Band bottom of a rectangular array of dots and antidots with plane group p2mg

A particle in the infinite continuum has H = −∇²/(4π²) + V. The cell is spanned by perpendicular vectors of lengths 1 and 1.5. With centres in fractional coordinates, V = −0.6 in squares of side 0.38 (parallel to the axes) centred at (1/4, 0.8) and (3/4, 0.2); V = 0.6 in squares of side 0.18 (parallel to the axes) centred at (1/4, 1/4) and (3/4, 3/4); and V = 0 elsewhere. Bound its least energy E₀.

Bounds are rounded outwards (lower ones down, upper ones up), and each term in a sum's upper bound is rounded up. Percentage widths come from the printed numbers.

The squares fill f = 2×0.38²/1.5 ≈ 0.192533 and 2×0.18²/1.5 ≈ 0.04320 of the cell. So ⟨V⟩ ≈ −0.08960, its variance is σ² ≈ 0.07684, and −0.6 ≤ E₀ ≤ −0.0896. Wave vectors are listed in the reciprocal basis, so exp(2πi G·r) is periodic for integers G = (h, j), and |G|² = h² + (4/9)j². The ground state is periodic, and every wave but the constant has kinetic energy t = |G|² ≥ 4/9. Temple's bound fails, since 4/9 − 0.6 doesn't exceed ⟨V⟩. Capping all those t at 4/9 lowers H to 4/9 + V minus 4/9 times the projector on the constant. So E is a lower bound if 4/9 + V − E is positive, with harmonic mean at least 4/9. At E = −0.3146 that mean is 1/(0.192533/(4/9 − 0.2854) + 0.0432/(4/9 + 0.9146) + 0.764267/(4/9 + 0.3146)) ≈ 0.44460.

The Fourier coefficients are V(G) = Σ V f F S, where F is the product of sin x/x at x = π × side × each Cartesian component of G, and S is the mean of exp(−2πi G·r) over the centres. Let w sum |V(G)|² over a set of equivalent G, so that by Parseval the w total σ². Among the first shells, it vanishes for (1, 0). Off the constant, H ≥ t − 0.6, so by the Schur complement any E below −7/45 with Σ w/(t − 0.6 − E) ≤ ⟨V⟩ − E is a lower bound. Try E = −0.1932, with F and w calculated from unrounded values:

G | count | t | F | S | w | w/(t − 0.4068) ≤
(0, 1) | 2 | 4/9 | 0.898, 0.976 | 0.309, 0 | 0.002054 | 0.05457
(1, 1) | 4 | 13/9 | 0.699, 0.925 | 0.951, −1 | 0.04064 | 0.03917
(0, 2) | 2 | 16/9 | 0.628, 0.908 | −0.809, −1 | 0.00247 | 0.00181
(1, 2) | 4 | 25/9 | 0.489, 0.860 | 0.588, 0 | 0.004413 | 0.00187
(2, 0) | 2 | 4 | 0.287, 0.800 | −1, −1 | 0.000307 | 0.00009
(0, 3) | 2 | 4 | 0.287, 0.800 | −0.809, 0 | 0.001436 | 0.00040
(2, 1) | 4 | 40/9 | 0.257, 0.781 | −0.309, 0 | 0.000338 | 0.00009

The remaining 0.0252, or 33% of σ², has t ≥ 5 and adds at most 0.00549. The total, 0.10349, is under ⟨V⟩ − E ≥ 0.10359, so E₀ ≥ −0.1932, which beats −0.3146.

Now keep all waves below t = Λ, and write [g] for a function's matrix in them. Schur's bound subtracts ([V²] − [V]²)/(Λ − 0.6 − E) from [V]. Capping the kinetic energy at Λ replaces [V] by [1/(Λ + V − E)]⁻¹ − Λ + E, since a positive g is at least [1/g]⁻¹. Either way, E is a lower bound if t plus that matrix has no eigenvalue below E.

waves | Λ | Ritz (upper) | Schur | capped | width/(⟨V⟩ − E₀) | time
1 | 4/9 | −0.08 | −0.41 | −0.32 | 563% | 5 ms
9 | 16/9 | −0.123 | −0.156 | −0.149 | 61% | 5 ms
27 | 52/9 | −0.1313 | −0.1355 | −0.1352 | 9.1% | 6 ms
65 | 136/9 | −0.1316 | −0.1330 | −0.1330 | 3.3% | 12 ms
199 | 388/9 | −0.13217 | −0.13240 | −0.13239 | 0.52% | 62 ms
599 | 128 | −0.132232 | −0.132275 | −0.132275 | 0.10% | 0.7 s

So −0.132275 ≤ E₀ ≤ −0.132232. The table's percentages take ⟨V⟩ − E₀ as 0.042632. From 65 waves on, the width falls about as Λ^−1.6. The Ritz state has kinetic energy 0.047, and 32% and 2.4% of its weight in the two sets of squares, which fill 19% and 4.3%.

Second-order perturbation theory has Σw/t ≈ 0.00462 + 0.02814 + 0.00139 + 0.00159 + 0.00008 + 0.00036 + 0.00008, plus at most 0.00504. Its energy, in [−0.1309, −0.1258], is provably too high.

At other strengths:

V scaled by | ⟨V⟩ | capped, one wave | E₀ from 199 waves
−1 | 0.0896 | −0.2028 | [0.05582, 0.05602]
0.25 | −0.0224 | −0.0345 | [−0.02487, −0.02485]
1 | −0.0896 | −0.3146 | [−0.13239, −0.13217]
4 | −0.3584 | −2.0551 | [−1.0922, −1.0884]